Dicke model of 10 qubits

N = 10 qubits with Pauli matrices X, Y, Z couple to an untruncated mode through q = a + a† and y = ΣXᵢ/√N. In units of a's quantum,
H = a†a + 0.5ΣZᵢ + qy.
Enclose the ground energy E over all spin sectors, and ⟨q²⟩.

Bounds are rounded outwards (lower ones down, upper ones up), and product states' energies are rounded up. Gaps come from the printed numbers.

With |A|² = A†A, a†a = |a − a†|²/4 + q²/4 − 1/2, so the commuting coordinates x = (q, y) have the potential xᵀKx/4, with K = [1, 2; 2, 0]. The qubits' splitting is Δ = 1. If their total spin were an oscillator (Holstein–Primakoff), the squared frequencies would be the eigenvalues of diag(1, 1)(K + diag(0, 1)), so z² − 2z − 3 = 0 and z ≈ −1.00, 3.00. A negative root means that ⟨X⟩ = 0 is unstable at large N, so there is no estimate. A product state with ⟨X⟩ = 0.968, and each mode in its best Gaussian state, gives E ≤ −10.6249. Ritz's method on 891 permutation-symmetric states about ⟨X⟩ = 0 gives E ≤ −10.6384, a gain of C ≈ 0.0135.

From below, subtract |A|²/4 for one operator A on each mode and each qubit, as if the ground state were a Gaussian in x.
For a: A = (a − a†) + 0.955q + 1.906y. Its commutator leaves (0.955 − 1)/2 = −0.0225.
For a qubit: A = −icY + 2.001(X − y/√10) + (0.296q + 0.607y)/√10. Its own X has the weight 2.001 + (0.607 − 2.001)/10 = 1.8616, so c = 1/1.8616 ≈ 0.53717 makes the commutator supply 0.5Z. In the sum over the group, Σ(X − y/√N)² = N − y² and its cross terms cancel, so the group costs 10(c² + 2.001²)/4 ≤ 10.7314.
Let W's rows be the linear forms in x that end each A. What is left of K is
K + diag(0, 2.001²) − WᵀW = [0.000359, 0.000098; 0.000098, 0.002716].
That is positive semidefinite, with the nonzero pivots 3.6e-4, 0.0027, so E ≥ −0.0225 − 10.7314 = −10.7539.

With more digits, and with parts of W left out:
restriction | lower bound | gap/C | time
no x in the mode's A (adiabatic) | −11.126 | 36 | 10 ms
W diagonal | −11.265 | 46 | 10 ms
no q in the qubits' A | −10.771 | 9.8 | 10 ms
no y in the mode's A | −11.119 | 36 | 10 ms
no restriction | −10.7451 | 7.9 | 10 ms

Re-optimized squares give H + 0.05q² ≥ −9.1769 and H − 0.05q² ≥ −13.151. Subtracting E ≤ −10.6384 and dividing shows 29.23 ≤ ⟨q²⟩ ≤ 50.252 in the ground state, where a's vacuum has 1.

With one thing changed, and C taken afresh in each row:
change | product state's ⟨X⟩ | its energy | oscillator estimate | E | gap/C
mode–qubit couplings × 0.25 | 0 | −5.000000 | −5.034074 | [−5.033869, −5.033790] | 0.0023
× 0.5 | 0 | −5.000 | −5.293 | [−5.210, −5.197] | 0.066
× 0.75 | 0.896 | −6.736 | unstable | [−6.920, −6.775] | 3.7
× 1.5 | 0.994 | −22.7777 | unstable | [−22.8374, −22.7806] | 20
× 2 | 0.998 | −40.15622 | unstable | [−40.19112, −40.15718] | 35
each N × 4 | 0.968 | −42.499 | unstable | [−42.613, −42.512] | 7.8
each N × 20 | 0.968 | −212.499 | unstable | [−212.611, −212.512] | 7.6